Smearing bounds for a quantum plasma of three species

Point charges Z fill space on a rigid background of charge density −3/(4πr_s³), with Coulomb forces, in Hartree units. We bound the ground-state energy per particle, ε, at r_s = 0.05, 0.3, 0.8 and 5.

Species | Fixed share | Z | Mass | Statistics
A | 0.2 | 1 | 1 | Fermi, one flavour
B | 0.1 | 3 | 4 | Fermi, two flavours
C | 0.7 | 5 | 5 | Fermi, two flavours

Bounds are rounded outwards (lower ones down, upper ones up) unless marked ≈, and each species' trial energy is rounded up. Gaps come from the printed numbers.

Following Lieb and Narnhofer, smear each charge over a radius R, with a share Q(y) of it within yR. By Newton's theorem that lowers the repulsion, and with the self-energies Z²α/R added the electrostatic energy is positive. Here α = (1 + ∫₀¹Q²/y² dy)/2. The background costs ZβR²/(2r_s³) more, with β = ∫₀¹y² dQ. The best R = r_s∛(Zα/β) bounds the potential energy by −cZ^(5/3)/r_s, where c = (3/2)∛(α²β).

(a) The density ∝ (1 + 5y³)(1 − y⁴)/y² has Q = (40/57)y + (50/57)y⁴ − (8/57)y⁵ − (25/57)y⁸, so Q²/y² = 1600/3249 + (4000/3249)y³ − (640/3249)y⁴ + (2500/3249)y⁶ − (2800/3249)y⁷ + (64/3249)y⁸ − (2500/3249)y¹⁰ + (400/3249)y¹¹ + (625/3249)y¹⁴. Then 2α = 1 + 1600/3249 + 1000/3249 − 128/3249 + 2500/22743 − 350/3249 + 64/29241 − 2500/35739 + 100/9747 + 125/9747 = 3869006/2251557, and β = 40/171 + 100/171 − 40/399 − 20/57 = 440/1197. So ∛(α/β) = 1.327 and c ≤ 0.9712.

(b) The density ∝ y(1 + 2y²)(1 − y³) has Q = (63/55)y⁴ + (84/55)y⁶ − (36/55)y⁷ − (56/55)y⁹, so Q²/y² = (3969/3025)y⁶ + (10584/3025)y⁸ − (4536/3025)y⁹ + (7056/3025)y¹⁰ − (13104/3025)y¹¹ + (1296/3025)y¹² − (9408/3025)y¹³ + (4032/3025)y¹⁴ + (3136/3025)y¹⁶. Then 2α = 1 + 567/3025 + 1176/3025 − 2268/15125 + 7056/33275 − 1092/3025 + 1296/39325 − 672/3025 + 1344/15125 + 3136/51425 = 45518256/36768875, and β = 42/55 + 63/55 − 28/55 − 504/605 = 343/605. So ∛(α/β) = 1.030 and c ≤ 0.9017.

(c) The density ∝ (1 + y)(1 − y⁵) has Q = (24/25)y³ + (18/25)y⁴ − (9/25)y⁸ − (8/25)y⁹, so Q²/y² = (576/625)y⁴ + (864/625)y⁵ + (324/625)y⁶ − (432/625)y⁹ − (708/625)y¹⁰ − (288/625)y¹¹ + (81/625)y¹⁴ + (144/625)y¹⁵ + (64/625)y¹⁶. Then 2α = 1 + 576/3125 + 144/625 + 324/4375 − 216/3125 − 708/6875 − 24/625 + 27/3125 + 9/625 + 64/10625 = 5347833/4090625, and β = 72/125 + 12/25 − 36/125 − 72/275 = 696/1375. So ∛(α/β) = 1.089 and c ≤ 0.9004.

The uniform ball has α = β = 3/5 and c = 9/10, the best of these. Here ⟨Z^(5/3)⟩ = 0.2 + 0.1 × 6.2403 + 0.7 × 14.620 = 11.058, which one radius for all would raise to ∛(⟨Z²⟩²⟨Z⟩) = ∛(18.6² × 4) = 11.144. Ideal Fermi seas bound the kinetic energy by (0.2 × 0.23805 + 0.1 × 0.023618 + 0.7 × 0.069140)/r_s² ≈ 0.098370/r_s². From above, fermions take the best of a Fermi sea, a polarized one and a polarized determinant of Gaussians on a bcc lattice. The species are either mixed but independent, or apart in neutral domains, and the table has each one's energy per particle.

r_s | 0.05 | 0.3 | 0.8 | 5
ε ≥, uniform balls of one radius | −161.3 | −32.34 | −12.39 | −2.002
ε ≥, (a) | −175.5 | −34.71 | −13.28 | −2.144
ε ≥, (b) | −160.1 | −32.15 | −12.32 | −1.991
ε ≥, (c) | −159.8 | −32.10 | −12.30 | −1.988
ε ≥, uniform balls with R ∝ ∛Z | −159.7 | −32.09 | −12.29 | −1.987
A mixed | 91.0 (sea) | 1.94 (sea) | 0.11 (sea) | −0.036 (crystal)
B mixed | −15.3 (polarized) | −5.68 (crystal) | −2.44 (crystal) | −0.439 (crystal)
C mixed | −126.0 (crystal) | −33.22 (crystal) | −13.69 (crystal) | −2.379 (crystal)
ε ≤, mixed | −71.5 | −23.43 | −9.80 | −1.716
A apart | 690.1 (sea) | 17.57 (sea) | 2.02 (sea) | −0.045 (sea)
B apart | −4.0 (sea) | −10.77 (crystal) | −5.17 (crystal) | −1.001 (crystal)
C apart | −128.9 (crystal) | −34.53 (crystal) | −14.27 (crystal) | −2.485 (crystal)
ε ≤, apart | 47.4 | −21.73 | −10.10 | −1.848
best gap/(0.9⟨Z^(5/3)⟩/r_s) | 44% | 26% | 18% | 7.0%

With each species in its own neutral domain, the kinetic bound becomes 0.41698/r_s², so ε ≥ −32.3 at r_s = 0.05. That exceeds the upper bound, so there they don't separate in that way.